Two strictly correlated electrons in a Gaussian dot with a dome-shaped core

In the continuous plane, two electrons have a density ρ that is the sum of a part ∝ (1 − r²/4)³ for r < 2, holding 1.5, and a part ∝ exp(−r²/9), holding 0.5. Pairs at distance d repel with w = exp(−d/5)/d. V is the least mean repulsion of any plan, a joint distribution of the two positions with density ρ.

Bounds on the repulsion are rounded outwards (lower ones down, upper ones up). Gaps come from the printed numbers.

The distance is at most r₁ + r₂, with equality on opposite sides of the centre. Its mean is therefore at most ∫rρ ≈ 1.5·0.8127 + 0.5·2.659 ≈ 2.549, and as w is falling and convex, V ≥ w(∫rρ) ≥ 0.235. Convexity also makes it best to match small radii with large ones, since swapping partners brings two distances closer together whenever one pair has both larger radii. With N(r) the mean number within r, the optimal plan has N(r₁) = t and N(r₂) = 2 − t, for t uniform in (0, 1). The two radii meet at r = 0.944.

To bound its energy, cut t into K equal slices. Since w is convex, a pair's mean repulsion in a slice is at least w at its mean distance (Jensen), and at most the chord of w there, drawn across all distances that the positions' ranges allow (w at the least, if they are unbounded). For K = 5, with the chords from unrounded radii:
t | inner radius | outer radius | mean distance | repulsion ≥ | ≤
0 to 0.2 | 0 to 0.367 | 2.87 to ∞ | 0.243 + 4.04 | 0.099 | 0.197
0.2 to 0.4 | 0.367 to 0.534 | 1.60 to 2.87 | 0.454 + 2.17 | 0.225 | 0.255
0.4 to 0.6 | 0.534 to 0.675 | 1.28 to 1.60 | 0.606 + 1.42 | 0.329 | 0.337
0.6 to 0.8 | 0.675 to 0.808 | 1.09 to 1.28 | 0.7418 + 1.182 | 0.353 | 0.358
0.8 to 1 | 0.808 to 0.944 | 0.944 to 1.09 | 0.8756 + 1.017 | 0.361 | 0.365

Averaging over the slices, with the last upper bound standing for V in gap/V:
K | V ≥ | V ≤ | gap/V | time
1 | 0.235 | 0.877 | 232% | <0.01 s
2 | 0.260 | 0.457 | 71% | <0.01 s
5 | 0.2734 | 0.3024 | 10% | <0.01 s
20 | 0.27680 | 0.27897 | 0.78% | 0.02 s
100 | 0.277026 | 0.277185 | 0.057% | 0.1 s
500 | 0.2770412 | 0.2770564 | 0.0055% | 0.5 s

The dual certificate is the Kantorovich potential u, with u′(r) = w′(r + f), where f is the partner's radius, and u(∞) = 0. Then u(r₁) + u(r₂) − w(d) is greatest on the plan, where it equals 0.640, so V = ∫ρu − 0.640. Uncertified values:
r | N(r) | f | w(r + f) | u(r) | u(f)
0.08 | 0.010 | 5.94 | 0.050 | 0.639 | 0.051
0.18 | 0.050 | 4.56 | 0.082 | 0.636 | 0.085
0.32 | 0.153 | 3.2605 | 0.136 | 0.630 | 0.147
0.46 | 0.305 | 2.11 | 0.233 | 0.616 | 0.256
0.57 | 0.449 | 1.491 | 0.321 | 0.596 | 0.365
0.68 | 0.607 | 1.27 | 0.347 | 0.570 | 0.417
0.78 | 0.757 | 1.129 | 0.358 | 0.545 | 0.453
0.88 | 0.907 | 1.011 | 0.362 | 0.518 | 0.484
0.98 | 1.050 | 0.909 | 0.363 | 0.492 | 0.511
1.2 | 1.322 | 0.727 | 0.353 | 0.435 | 0.558
1.6 | 1.599 | 0.535 | 0.306 | 0.342 | 0.603
3.3 | 1.851 | 0.315 | 0.134 | 0.144 | 0.630